A one-dimensional cluster A₃B₂ with contact forces

The real line holds three bosons A of mass 1 and two bosons B of mass 4. H = Σpᵢ²/2mᵢ + Σgᵢⱼδ(xᵢ − xⱼ) over ten pairs (ħ = 1), where g(AA) = −3, g(AB) = −1 and g(BB) = −1. Is A₃B₂ stable, and where is the bottom E of its spectrum?

Decimal bounds, including those on the margin of stability, are rounded outwards (lower ones down, upper ones up). Percentages come from the printed bounds.

A pair of reduced mass μ has the cusp exp(−κ|x|), with κ = −μg: κ(AA) = 3 × 1/2 = 3/2, κ(AB) = 1 × 4/5 = 4/5 and κ(BB) = 1 × 2 = 2. So A₂ is bound at −½ × 3/2 × 3 = −9/4, AB is bound at −½ × 4/5 × 1 = −2/5 and B₂ is bound at −½ × 2 × 1 = −1.

Hall–Post: the internal kinetic energy is the sum of the pairs' relative ones with weights (mᵢ + mⱼ)/11, and each weight divides that pair's energy. That gives E ≥ −3 × (9/4)/(2/11) − 6 × (2/5)/(5/11) − 1/(8/11) = −2189/50 = −43.7800.

Barta: E is at least the least Hψ/ψ of any positive ψ. The product ψ of the ten cusps cancels every δ, and decays in each gap at the rate a = Σκ of the pairs spanning it. With vᵢ = −∂ᵢ ln ψ/mᵢ, the six orderings up to reflection have
ordering | a | v | Hψ/ψ = −Σ½mv² | probability, rounded to sum to 1
AAABB | 23/5, 31/5, 24/5, 22/5 | −23/5, −8/5, 7/5, 1/10, 11/10 | −529/50 − 32/25 − 49/50 − 1/50 − 121/50 = −382/25 | 0.2979
AABAB | 23/5, 31/5, 37/5, 22/5 | −23/5, −8/5, −3/10, 3, 11/10 | −529/50 − 32/25 − 9/50 − 9/2 − 121/50 = −474/25 | 0.1933
AABBA | 23/5, 31/5, 37/5, 23/5 | −23/5, −8/5, −3/10, 7/10, 23/5 | −529/50 − 32/25 − 9/50 − 49/50 − 529/50 = −118/5 | 0.1849
ABAAB | 23/5, 37/5, 37/5, 22/5 | −23/5, −7/10, 0, 3, 11/10 | −529/50 − 49/50 − 9/2 − 121/50 = −462/25 | 0.1619
ABABA | 23/5, 37/5, 37/5, 23/5 | −23/5, −7/10, 0, 7/10, 23/5 | −529/50 − 49/50 − 49/50 − 529/50 = −578/25 | 0.0774
BAAAB | 22/5, 37/5, 37/5, 22/5 | −11/10, −3, 0, 3, 11/10 | −121/50 − 9/2 − 9/2 − 121/50 = −346/25 | 0.0846
The least value, in AABBA, proves E ≥ −118/5 = −23.6000. The probabilities go as 1/Πa, halved for ABABA and BAAAB with no separate mirror image, and averaging with their unrounded values gives E ≤ −18.5324.

The v need not be a gradient. Squaring ∂ᵢ + mᵢvᵢ proves E ≥ −max Σ½mv² whenever the separation speeds of two neighbours, before and after their exchange, add up to at least −2g: 6 for AA, 2 for AB and 2 for BB. The optimum rounds to this, with v reversed and negated in mirror images.
ordering | v | Σ½mv²
AAABB | −5.09, −2.09, 0.91, 0.28, 1.28 | 18.98575
AABAB | −4.71, −1.71, −0.31, 2.32, 1.34 | 19.0287
AABBA | −4.42, −1.42, −0.24, 0.76, 3.74 | 19.0406
ABAAB | −4.36, −0.94, −0.34, 2.66, 1.45 | 19.0726
ABABA | −4.03, −0.82, 0, 0.82, 4.03 | 18.9305
BAAAB | −1.58, −3, 0, 3, 1.58 | 18.9856
In AABBA, for instance, AA has 2 × 3 = 6, AB has 1.18 + 0.82 = 2 with ABABA, BB has 2 × 1 = 2 and BA has 2.98 − 0.98 = 2 with AABAB. Hence E ≥ −19.0726.

For an upper bound, let the rate in a gap depend freely on the two groups that it separates: a = 4.5 for A–A₂B₂, 5.2 for B–A₃B, 6.4 for A₂–AB₂, 7.7 for AB–A₂B and 5.6 for B₂–A₃.
ordering | probability, rounded to sum to 1 | v | Σ½mv² | contacts Σga
AAABB | 0.2643 | −4.5, −1.9, 0.8, 0.1, 1.3 | 15.65 | −13.5 − 19.2 − 5.6 − 5.2 = −43.5
AABAB | 0.1923 | −4.5, −1.9, −0.325, 2.5, 1.3 | 18.65 | −13.5 − 6.4 − 7.7 − 5.2 = −32.8
AABBA | 0.2222 | −4.5, −1.9, −0.325, 0.8, 4.5 | 23.55 | −13.5 − 6.4 − 7.7 − 4.5 = −32.1
ABAAB | 0.1598 | −4.5, −0.8, 0, 2.5, 1.3 | 17.91 | −4.5 − 7.7 − 23.1 − 5.2 = −40.5
ABABA | 0.0923 | −4.5, −0.8, 0, 0.8, 4.5 | 22.81 | −4.5 − 7.7 − 7.7 − 4.5 = −24.4
BAAAB | 0.0691 | −1.3, −2.5, 0, 2.5, 1.3 | 13.01 | −5.2 − 23.1 − 23.1 − 5.2 = −56.6
The unrounded entries give E ≤ −18.7535, and sums of 3, 8 and 24 such functions, with identical particles told apart and then symmetrized, give −18.8088, −18.8654 and −18.8850 (4.6 s).

Against E ≤ −18.8850, relative gaps are 132% for Hall–Post, 25% for Barta and 0.69% for the unrounded v, whose bound is −19.0158 (10 ms). Uncertified, the optimum's multipliers (and the trial state) give probability 0.270 (0.247) to AABBA, 0.231 (0.245) to AAABB and 0.189 (0.190) to AABAB, the trial state's three likeliest orderings, while ⟨δ⟩ is 2.38 (2.37) for AA, 2.26 (2.23) for AB and 3.02 (3.08) for BB.

The same bound on the fragments gives thresholds of at least −12.5757 for B + A₃B, −10 for B₂ + A₃, at least −7.6044 for A + A₂B₂, at least −4.5885 for A₂ + AB₂ and at least −4.2347 for AB + A₂B. So A₃B₂ is stable, by at least 6.3093, or about 33% of |E|.